Ground-state bootstrap of a star of double wells

On the whole of ℝ⁴, with ħ = 1, H = ½(p_x² + p_y² + p_z² + p_w²) + V and
  V = −2(x² + y² + z² + w²) + (x⁴ + y⁴ + z⁴ + w⁴) + 0.25[(x − w)² + (x − y)² + (x − z)²].
Bound the ground energy E₀ on both sides.

Bounds, including derived ones, are rounded outwards (lower ones down, upper ones up). Widths, growth factors and percentages come from the printed numbers.

Expanded, V = x⁴ + y⁴ + z⁴ + w⁴ − 1.25x² − 0.5xy − 0.5xz − 0.5xw − 1.75y² − 1.75z² − 1.75w². The ground state is invariant under (x, y, z, w) → (−x, −y, −z, −w), (z, w) → (w, z) and (y, z) → (z, y). The partial derivatives of V are
  V_x = 4x³ − 2.5x − 0.5y − 0.5z − 0.5w
  V_y = 4y³ − 0.5x − 3.5y
  V_z = 4z³ − 0.5x − 3.5z
  V_w = 4w³ − 0.5x − 3.5w
Stationarity, ⟨[H, O]⟩ = 0, gives
  O = xp_x: ⟨p_x²⟩ = 4⟨x⁴⟩ − 2.5⟨x²⟩ − 0.5⟨xy⟩ − 0.5⟨xz⟩ − 0.5⟨xw⟩
  O = yp_y: ⟨p_y²⟩ = 4⟨y⁴⟩ − 0.5⟨xy⟩ − 3.5⟨y²⟩
  O = xp_y − yp_x: −4⟨x³y⟩ + 4⟨xy³⟩ − 0.5⟨x²⟩ − ⟨xy⟩ + 0.5⟨y²⟩ + 0.5⟨yz⟩ + 0.5⟨yw⟩ = 0
  O = xp_z − zp_x: −4⟨x³z⟩ + 4⟨xz³⟩ − 0.5⟨x²⟩ − ⟨xz⟩ + 0.5⟨yz⟩ + 0.5⟨z²⟩ + 0.5⟨zw⟩ = 0
  O = xp_w − wp_x: −4⟨x³w⟩ + 4⟨xw³⟩ − 0.5⟨x²⟩ − ⟨xw⟩ + 0.5⟨yw⟩ + 0.5⟨zw⟩ + 0.5⟨w²⟩ = 0
So E₀ = ⟨ε⟩, with ε = 3x⁴ + 3y⁴ + 3z⁴ + 3w⁴ − 2.5x² − xy − xz − xw − 3.5y² − 3.5z² − 3.5w².

Every state has ⟨O†O⟩ ≥ 0, and the ground state also has ⟨O†[H, O]⟩ ≥ 0, as O cannot lower its energy. For O = ∂_x + W, with a polynomial W, these are ⟨P⟩ ≥ 0 and ⟨N⟩ ≥ 0, where
  P = xV_x + W² − W_x, N = ½V_xx − 2WV_x + 0.5|∇W|², and likewise in the other variables.

From below:
  O = ∂_x + x − 0.3y − 0.3z − 0.3w: P₁ = 4x⁴ − 1.5x² − 1.1xy − 1.1xz − 1.1xw + 0.09y² + 0.18yz + 0.18yw + 0.09z² + 0.18zw + 0.09w² − 1
  O = ∂_y − 0.3x + 0.7y − 0.1z − 0.1w: P₂ = 4y⁴ + 0.09x² − 0.92xy + 0.06xz + 0.06xw − 3.01y² − 0.14yz − 0.14yw + 0.01z² + 0.02zw + 0.01w² − 0.7
  O = ∂_z − 0.3x − 0.1y + 0.7z − 0.1w: P₃ = 4z⁴ + 0.09x² + 0.06xy − 0.92xz + 0.06xw + 0.01y² − 0.14yz + 0.02yw − 3.01z² − 0.14zw + 0.01w² − 0.7
  O = ∂_w − 0.3x − 0.1y − 0.1z + 0.7w: P₄ = 4w⁴ + 0.09x² + 0.06xy + 0.06xz − 0.92xw + 0.01y² + 0.02yz − 0.14yw + 0.01z² − 0.14zw − 3.01w² − 0.7
  ε − 0.5P₁ − 0.5P₂ − 0.5P₃ − 0.5P₄ = x⁴ + y⁴ + z⁴ + w⁴ − 1.885x² − 0.05xy − 0.05xz − 0.05xw − 2.05y² + 0.04yz + 0.04yw − 2.05z² + 0.04zw − 2.05w² + 1.55
This is −2.7 plus a sum of squares, whose exact Gram matrix has size 11.
Hence E₀ ≥ −2.7.

From above:
  O = ∂_x + 2.2x − 0.1y − 0.1z − 0.1w: N₅ = −17.6x⁴ + 0.8x³y + 0.8x³z + 0.8x³w + 17x² + 1.7xy + 1.7xz + 1.7xw − 0.1y² − 0.2yz − 0.2yw − 0.1z² − 0.2zw − 0.1w² + 1.185
  O = ∂_y − 0.1x + 2.6y: N₆ = 0.8xy³ − 20.8y⁴ − 0.1x² + 1.9xy + 24.2y² + 1.635
  O = ∂_z − 0.1x + 2.6z: N₇ = 0.8xz³ − 20.8z⁴ − 0.1x² + 1.9xz + 24.2z² + 1.635
  O = ∂_w − 0.1x + 2.6w: N₈ = 0.8xw³ − 20.8w⁴ − 0.1x² + 1.9xw + 24.2w² + 1.635
  −ε − 0.22N₅ − 0.15N₆ − 0.15N₇ − 0.15N₈ = 0.872x⁴ − 0.176x³y − 0.176x³z − 0.176x³w − 0.12xy³ − 0.12xz³ − 0.12xw³ + 0.12y⁴ + 0.12z⁴ + 0.12w⁴ − 1.195x² + 0.341xy + 0.341xz + 0.341xw − 0.108y² + 0.044yz + 0.044yw − 0.108z² + 0.044zw − 0.108w² − 0.99645
This is −1.74 plus a sum of squares, whose exact Gram matrix has size 11.
Hence E₀ ≤ 1.74.

Give weight 1 to x, y, z and w and weight 2 to each momentum. Both conditions, for all O up to a total weight, and stationarity, for products of two such O, form a semidefinite program in the moments. Its least and greatest ⟨H⟩ bound E₀, and its duals are checked exactly. The width between the bounds is relative to the zero-point energy, E₀ − min V ≈ 4.17.

constraints | free moments | lower | upper | width | seconds
⟨V⟩ with position moments only | 15 | −4.0001 | none | — | 0.06
weight 2, without ⟨O†[H, O]⟩ ≥ 0 | 14 | −2.53 | none | — | 0.08
weight 2 (19 operators) | 14 | −2.53 | 1.44 | 0.95 | 0.1
weight 3 (55 operators) | 42 | 0.06 | 0.89 | 0.20 | 0.7
weight 4 (140 operators) | 101 | 0.1702 | 0.35 | 0.043 | 10

Trial states give E₀ ≤ 0.257 (Hartree product) and E₀ ≤ 0.1717 (15 oscillator states a variable).

With constraints left out at weight 3, each bound's distance from the opposite end of the best interval, [0.1702, 0.1717], grows by the factor in brackets:

restriction | lower | upper
momenta appear in no product | 0.04 (×1.2) | 1.30 (×1.6)
no O above weight 2 mixes variables | 0.04 (×1.2) | 0.91 (×1.0)
⟨O†[H, O]⟩ ≥ 0 only to weight 2, stationarity kept | −2.53 (×24) | 1.44 (×1.8)
no O of weight 3 acts on x | −0.49 (×5.9) | 1.09 (×1.3)
no O of weight 3 acts on y, z or w | −1.92 (×19) | 1.02 (×1.2)

The same constraints bound other means. The further columns are uncertified.

mean of | certified at weight 3 | a loose optimum at weight 2, without ⟨O†[H, O]⟩ ≥ 0 | Hartree product state
x² | [0.37, 0.69] | 0.97 | 0.42
y² | [0.41, 0.73] | 1.03 | 0.51
xy | [0.001, 0.42] | 0.54 | 0 within 10⁻⁴
zw | [−0.15, 0.39] | 0.38 | 0 within 10⁻⁴
x⁴ | [0.41, 0.87] | 0.94 | 0.43
p_x² | [0.66, 1.15] | 0.52 | 0.67

The covariance of x and y is in [0.001, 0.42], so they are correlated. A Gaussian with variances 0.36, 0.41, 0.41 and 0.41 gives E₀ ≤ 0.562, above the best upper bound by 9.4% of the zero-point energy. The harmonic approximation min V + ½Σω, with min V ≈ −4 and ω ≈ 2.83, 2.92, 2.92, 3.16, gives 1.915, which is provably too high.